Rydberg blockade on a 25-site patch of the kagome lattice, at detuning Δ = −1

25 atoms sit on a triangular grid of spacing 1 (dots are empty):
 .   1   2   3   4
   .   5   .   6   .
 7   8   9  10  11
  12   .  13   .  14
15  16  17  18  19
   .  20   .  21   .
 .  22  23  24   .
   .   .  25   .   .
A radius of 2.3 blockades 115 pairs. No such pair may be doubly excited. In units of half the Rabi frequency, H = −Σ σˣᵢ − Δk on the allowed configurations, where k counts excited atoms and Δ = −1. Bound the lowest energy E₀.

Bounds, including those on Hψ/ψ, ⟨k⟩ and the cliques' levels, are rounded outwards (lower ones down, upper ones up). Widths come from the printed bounds.

Keeping the blockade only inside the cliques {1,5,7,8,9}, {2,3,4,6}, {10,11,13,14,18,19}, {12,15,16,17}, {20,21,23,24,25}, {22} enlarges the space, which can only lower the energy. Each clique is then a superatom whose drive grows as √size, with lowest level −(−1 + √(1 + 4×6))/2 = −2, −(−1 + √(1 + 4×5))/2 > −1.792, −(−1 + √(1 + 4×4))/2 > −1.562 and −(−1 + √(1 + 4×1))/2 > −0.619, so E₀ ≥ −2 − 2×1.792 − 2×1.562 − 0.619 = −9.327.

Off-diagonal elements are ≤ 0, so E₀ ≥ min Hψ/ψ for any ψ > 0 (Barta). The N(k) configurations with k excitations leave at most F(k) atoms free to be excited. Take ψ = 0.36ᵏ. Then Hψ/ψ (last column) is lowest for an excited set that leaves the most free:
k | N | such a set | its free atoms | F | −k/0.36 + k − 0.36F ≥
0 | 1 | {} | {1…25} | 25 | −9
1 | 25 | {4} | {1,5,7,8,9,12…25} | 19 | −8.62
2 | 185 | {1,4} | {12…25} | 14 | −8.6
3 | 476 | {1,4,14} | {12,15,16,17,20,22,23,24,25} | 9 | −8.58
4 | 380 | {1,4,12,14} | {22,23,24,25} | 4 | −8.56
5 | 56 | {1,4,12,14,22} | {} | 0 | −8.89
So this ψ gives E₀ ≥ −9.00. From above, ψ = 0.3ᵏ weights the rows by N×0.09ᵏ ≈ 1, 2.25, 1.50, 0.347, 0.0249, 0.000331. The unrounded weights give ⟨k⟩ ≥ 1.2477, so E₀ ≤ −(−1 + 2/0.3)⟨k⟩ ≤ −7.07.

Now let ψ be any function of k. Barta gives E₀ ≥ −8.64 if every ratio r(k) = ψ(k+1)/ψ(k) has F(k)r(k) ≤ 8.64 + k − k/r(k−1). Rounding each down:
  r(0) = 8.64/25 → 0.3456
  r(1) = (8.64 + 1 − 1/0.3456)/19 → 0.355
  r(2) = (8.64 + 2 − 2/0.355)/14 → 0.3575
  r(3) = (8.64 + 3 − 3/0.3575)/9 → 0.3609
  r(4) = (8.64 + 4 − 4/0.3609)/4 → 0.3891
and finally 8.64 + 5 − 5/0.3891 ≈ 0.79 ≥ 0. This is a tridiagonal eigenproblem with squared off-diagonals (k+1)F(k) = 25, 38, 42, 36, 20. Rayleigh's upper bound replaces F(k) by its mean (k+1)N(k+1)/N(k), giving 25, 2²×185/25 ≈ 29.6, 3²×476/185 ≈ 23.2, 4²×380/476 ≈ 12.8, 5²×56/380 ≈ 3.68.

Barta's and Rayleigh's bounds, each optimized separately, with parameters counted after symmetry and widths relative to the 7.201 that driving provably gains:
  ψ(k), from the two tridiagonal eigenvalues (5 parameters): [−8.6338, −7.0888], 21%
  a factor per excited atom (25 parameters, 0.2 s): [−8.7214, −7.1812], 21%
  × a function of k (29 parameters, 0.4 s): [−7.7215, −7.1885], 7.4%
  × a factor per free atom (54 parameters, 0.9 s): [−7.2837, −7.2005], 1.2%
  eigenvector (all 1123 configurations): [−7.2011, −7.2010]

Eigenvectors also give E₀ ≥ −6.8737 at Δ = −1.25 and −7.5531 at −0.75. By concavity in Δ, the ground state's ⟨k⟩ lies between 4(7.201 − 6.8737) = 1.3092 and 4(7.5531 − 7.201) = 1.4084.